Is there a bond in the 6hδ state of an electron and the charges 1 and 2/3?

An electron in ℝ³ has H = −½Δ − 1/r_A − 2/(3r_B) in atomic units, with A and B fixed R apart. In ξ = (r_A+r_B)/R and η = (r_B−r_A)/R, the level that becomes 6h in the united atom, 6hδ, has axial angular momentum m = 2, no node in ξ and 3 nodes in η. With its energy E(R), does W = E + 2/(3R) have a well, or dip under its limit at infinite R?

Bounds are rounded outwards (lower ones down, upper ones up), with the well's depth rounded down and distances after "good to" up. The percentage comes from the printed numbers.

3dδ, 4fδ, 5gδ and 6hδ never cross, so at large R they end at −1/18 (n = 3 on A), −1/32 (n = 4 on A), −2/81 (n = 3 on B) and −1/50 (n = 5 on A), 6hδ with parabolic numbers n₁ = 0, n₂ = 2. There W ≈ −1/50 − 10/R² (uncertified), which attracts at long range through the n = 5 state's dipole in the field of charge 2/3.

With E = −2p²/R², 2r_Ar_B(H−E) is the sum of X = −∂(ξ²−1)∂ + 4/(ξ²−1) + p²(ξ²−1) − (5/3)Rξ on ξ > 1 and Y = −∂(1−η²)∂ + 4/(1−η²) + p²(1−η²) − (1/3)Rη on |η| < 1. X's lowest eigenvalue α and Y's fourth β grow with p and cancel at the level, so 6hδ lies above a trial energy exactly when α + β > 0 there. On Laguerre and Legendre series, X and Y are diagonal plus a sum of squares. Dropping the squares beyond a cut gives exact floors under α and β, and zeroing the coefficients beyond it gives ceilings.
An uncertified scan of the curve suggests three distances, and their energies the trial value W = −0.024, where p² = (1/3)R + 0.012R²:
R = 40, p² ≈ 32.533: α ≥ −49.1 and β ≥ 49.5, so α + β ≥ 0.4.
R = 50, p² ≈ 46.667: α ≤ −59.6 and β ≤ 59.0, so α + β ≤ −0.6.
R = 60, p² ≈ 63.200: α ≥ −70.1 and β ≥ 70.9, so α + β ≥ 0.8.
So W is under −0.024 at 50 but above it at 40 and 60, and has a minimum between. Shorter cuts at N Laguerre and L Legendre terms show how many that takes:
N | L | W(40) ≥ | W(50) ≤ | W(60) ≥ | well? | time
2 | 5 | −0.03398 | −0.02202 | −0.04544 | undecided | 8 ms
2 | 7 | −0.02622 | −0.02399 | −0.02593 | undecided | 9 ms
2 | 9 | −0.02434 | −0.02428 | −0.02474 | undecided | 9 ms
3 | 11 | −0.02362 | −0.02436 | −0.02367 | yes | 9 ms

Closer triples narrow it. W(48) is at least 5.3×10⁻⁵ under W(46) and 1.5×10⁻⁵ under W(50). W(48.4) is at least 6.4×10⁻⁷ under W(48.2) and 2.3×10⁻⁸ under W(48.6). So a minimum lies within 0.2 of 48.4, where W ≤ −0.02438.

Here are more enclosures along 6hδ. The kinetic energy T, and W's slope, which the virial theorem gives as −(W+T)/R from unrounded values, are uncertified.
R | E | W + 1/50 | T | slope
29 | [−0.04169, −0.04168] | [0.00129, 0.00131] | 0.0409 | −0.00076
39 | [−0.04048, −0.04047] | [−0.00339, −0.00337] | 0.0327 | −0.00024
48 | [−0.03827, −0.03826] | [−0.00439, −0.00437] | 0.0248 | −8×10⁻⁶
61 | [−0.03447, −0.03446] | [−0.00355, −0.00353] | 0.0172 | 0.00010
78 | [−0.03050, −0.03049] | [−0.00196, −0.00194] | 0.0167 | 6.7×10⁻⁵
120 | [−0.02628, −0.02627] | [−0.00073, −0.00071] | 0.0192 | 1.3×10⁻⁵
150 | [−0.02490, −0.02489] | [−0.00046, −0.00044] | 0.0195 | 6.2×10⁻⁶

To cover the gaps between these points, note that the product RE falls as R grows, with slope −T. So a floor under E at R keeps W ≥ −0.028 inwards as far as (RE + 2/3)/(−0.028):
E(150) ≥ −0.0249 gives RW ≥ −3.735 + 2/3, good to 110.
E(110) ≥ −0.027 gives RW ≥ −2.97 + 2/3, good to 83.
E(83) ≥ −0.0297 gives RW ≥ −2.4651 + 2/3, good to 65.
E(65) ≥ −0.0334 gives RW ≥ −2.171 + 2/3, good to 54.
E(54) ≥ −0.0366 gives RW ≥ −1.9764 + 2/3, good to 46.8.
E(46.8) ≥ −0.0387 gives RW ≥ −1.81116 + 2/3, good to 40.9.
E(40.9) ≥ −0.0401 gives RW ≥ −1.64009 + 2/3, good to 34.8.
E(34.8) ≥ −0.0412 gives RW ≥ −1.43376 + 2/3, good to 27.4.
E(27.4) ≥ −0.0418 gives RW ≥ −1.14532 + 2/3, good to 18.
E(18) ≥ −0.0408 gives RW ≥ −0.7344 + 2/3, good to 3.
E(3) ≥ −0.0387 gives RW ≥ −0.1161 + 2/3, good to 0.
That is 11 steps. W ≥ −0.025 takes 25 steps (0.2 s). W ≥ −0.0245 takes 56 steps (0.5 s).

So the least W for R ≤ 150 is in [−0.0245, −0.02438], a gap of 2.7% of the depth 0.00438 that comes next. 6hδ is bound by at least 0.00438 hartree (0.11 eV) against −1/50. Multiplying both charges by t, at R/t, multiplies E by t² and the repulsion by t³, so it stays bound for t < 1 + 0.00438×48.4/(2/3), which is at least 1.31.